The C10–C15 π bond order in chrysene from density matrices under an energy cap

Chrysene, C₁₈H₁₂, has the SMILES c1ccc2c(c1)ccc1c3ccccc3ccc21, whose order numbers its heavy atoms. It is held planar, with these (y, z) in Å and their images under (y, z) → (−y, −z): C1 (−0.07, 4.67), C2 (1.24, 4.16), C3 (1.46, 2.79), C4 (0.38, 1.87), C5 (−0.95, 2.40), C6 (−1.14, 3.81), C7 (−2.05, 1.51), C8 (−1.87, 0.15), C9 (−0.56, −0.43). Hydrogens lie on the outer bisectors, with C–H = 1.09 Å. Ĥ is the Coulomb Hamiltonian of 8 of its 18 valence π electrons (112 electrons in all are frozen) in 8 orbitals: π₆² π₇² π₈² π₉² of Hartree–Fock (RHF) in 6-31G, and the lowest 4 of the 9 virtual π combinations closest to the STO-3G space. Its rounded integrals define a finite-basis problem, not the continuum one. Energies are in mEh, with totals counted from E(RHF) = −688.416 Eh. The Fock levels are π₆ −362 (16% each on C1 and C13), π₇ −318 (12% each on C14 and C6), π₈ −290 (11% each on C10 and C4), π₉ −267 (14% each on C16 and C7), π₁₀ 143 (14% each on C16 and C7), π₁₁ 171 (12% each on C10 and C4), π₁₂ 206 and π₁₃ 258. Percentages are uncertified weights of orbitals on atoms and, below, of vectors in excitations i → a of the RHF determinant (only the largest are listed).

ψ is the lowest of 900 ¹Ag states (in C₂h), and A is the C10–C15 π bond order, ½(u†v + v†u) summed over spin, for their atomic p_x orbitals u and v, averaged over its C₂h images. Operators are projected on these states. Atomic orbitals are the valence STO-3G functions, projected on all valence π orbitals, inactive ones included, and Löwdin-orthogonalized. Enclose ⟨A⟩ in ψ by semidefinite programs over the 580 elements of the one- and two-electron density matrices, given the electron number N, the spin S and an upper bound U on the energy. Bounds are rounded outwards. Widths are taken from the printed bounds; other table entries, intermediate steps and diagnostics use unrounded values.

The one-electron matrix of A has the rounded eigenvalues −0.1345, −0.094, 0 (×4), 0.0902, 0.1329, and the frozen electrons add 0.2242. Filling the unrounded ones from either end with 4 pairs gives A₋ = −0.233 ≤ A ≤ A₊ = 0.671. Shell by shell, RHF gives 0.2242 (frozen electrons) + 2×0.0651 (π₆) + 2×0.0034 (π₇) + 2×0.1068 (π₈) + 2×0.0039 (π₉) ≈ 0.583. Every state has ⟨O†O⟩ ≥ 0 for O ~ aa (D), a†a† (Q) and a†a (G), and ⟨O†O + OO†⟩ ≥ 0 for aaa (T1) and a†aa (T2). For O ~ a†a that keep its spin and spatial symmetry, the eigenstate ψ also obeys 12 Brillouin equations ⟨[Ĥ, O]⟩ = 0 (B) and, being the lowest, stability, ⟨[O†, [Ĥ, O]]⟩ ≥ 0 (St). So ⟨A⟩ lies between the extremes of A over all density matrices that pass these tests and have ⟨Ĥ⟩ ≤ U; no gap is needed. With U = −42.45, from full CI, verified dual solutions give these intervals, whose widths are in units of 0.0139, the distance from RHF's 0.5826 to the uncertified true 0.5687:
conditions | largest block | seconds | energy ≥ | ⟨A⟩ | width
D and occupations ≤ 2 | 20 | 0.38 | −1462 | [−0.233, 0.671] | 65
DQ | 20 | 0.51 | −465 | [0.076, 0.645] | 41
DQG | 32 | 1.0 | −48.2 | [0.535, 0.595] | 4.3
DQG + B | 32 | 0.95 | −48.2 | [0.549, 0.580] | 2.2
DQG + T1 + T2 | 256 | 29 | −42.63 | [0.563, 0.574] | 0.79
DQG + T1 + T2 + B | 256 | 28 | −42.63 | [0.5660, 0.5708] | 0.35

B removes 48% of the DQG width. It cannot raise the energy bound, since the relaxed set is closed under orbital rotations. T1 and T2 take the distance from that bound to U from 5.75 to 0.18, for which a square-root law predicts a width of 0.06×√(0.18/5.75) ≈ 0.011; it is 0.011. Keeping occupations between 0 and 2, DQG + B gives [0.541, 0.581] without D, [0.543, 0.581] without Q and [0.087, 0.607] without G.

On states of this N and S, with the squares O†O sorted by O's spin, the DQG certificates read, with rounded multipliers, A − 0.535 ⪰ 0.00289(U − Ĥ) + squares, whose mean in ψ includes 47% from singlet G, 21% from triplet G and 8.9% from singlet D; and 0.595 − A ⪰ 0.00221(U − Ĥ) + squares, whose mean in ψ includes 40% from singlet G, 24% from triplet G and 17% from triplet D. DQG's extreme one-electron density matrices (uncertified) differ most in:
element | of A | at the minimum | in ψ | at the maximum
π₇–π₁₁ | 0.036 | −0.103 | −0.008 | 0.083
π₈–π₁₂ | 0.0351 | −0.099 | −0.008 | 0.082
π₆–π₁₁ | 0.0329 | −0.072 | −0.003 | 0.065
π₈–π₁₃ | 0.0343 | −0.070 | −0.002 | 0.066
The minimum has |⟨[Ĥ, O]⟩| = 53 for the rotation of π₇ into π₁₁, and a violated doublet T2 condition, led by a†(π₈) a(π₆) a(π₁₁). The maximum has |⟨[Ĥ, O]⟩| = 56 for the rotation of π₇ into π₁₁, and a violated doublet T2 condition, led by a†(π₉) a(π₇) a(π₁₀).

Looser caps give these intervals, beside the extremes over genuine states under the same cap:
cap U | all ¹Ag states (uncertified) | DQG | DQG + B | DQG + B + St
none | – | [−0.233, 0.671] | [−0.222, 0.662] | [0.059, 0.653]
0 (RHF) | [0.477, 0.632] | [0.465, 0.635] | [0.497, 0.594] | [0.497, 0.594]
−40.5 (CISD) | [0.551, 0.585] | [0.530, 0.598] | [0.545, 0.581] | [0.545, 0.581]
−42.45 (full CI) | [0.5679, 0.5694] | [0.535, 0.595] | [0.549, 0.580] | [0.549, 0.580]

Under the RHF cap, DQG + B gives a narrower interval than perfect knowledge of which density matrices belong to states would. With no cap, B and St leave 66% of DQG's interval, and B alone 98%. The RHF value, 0.58258, is first excluded by DQG + B, and DQG + T1 + T2 + B proves that correlation in this space lowers ⟨A⟩ by 0.0117 to 0.0166.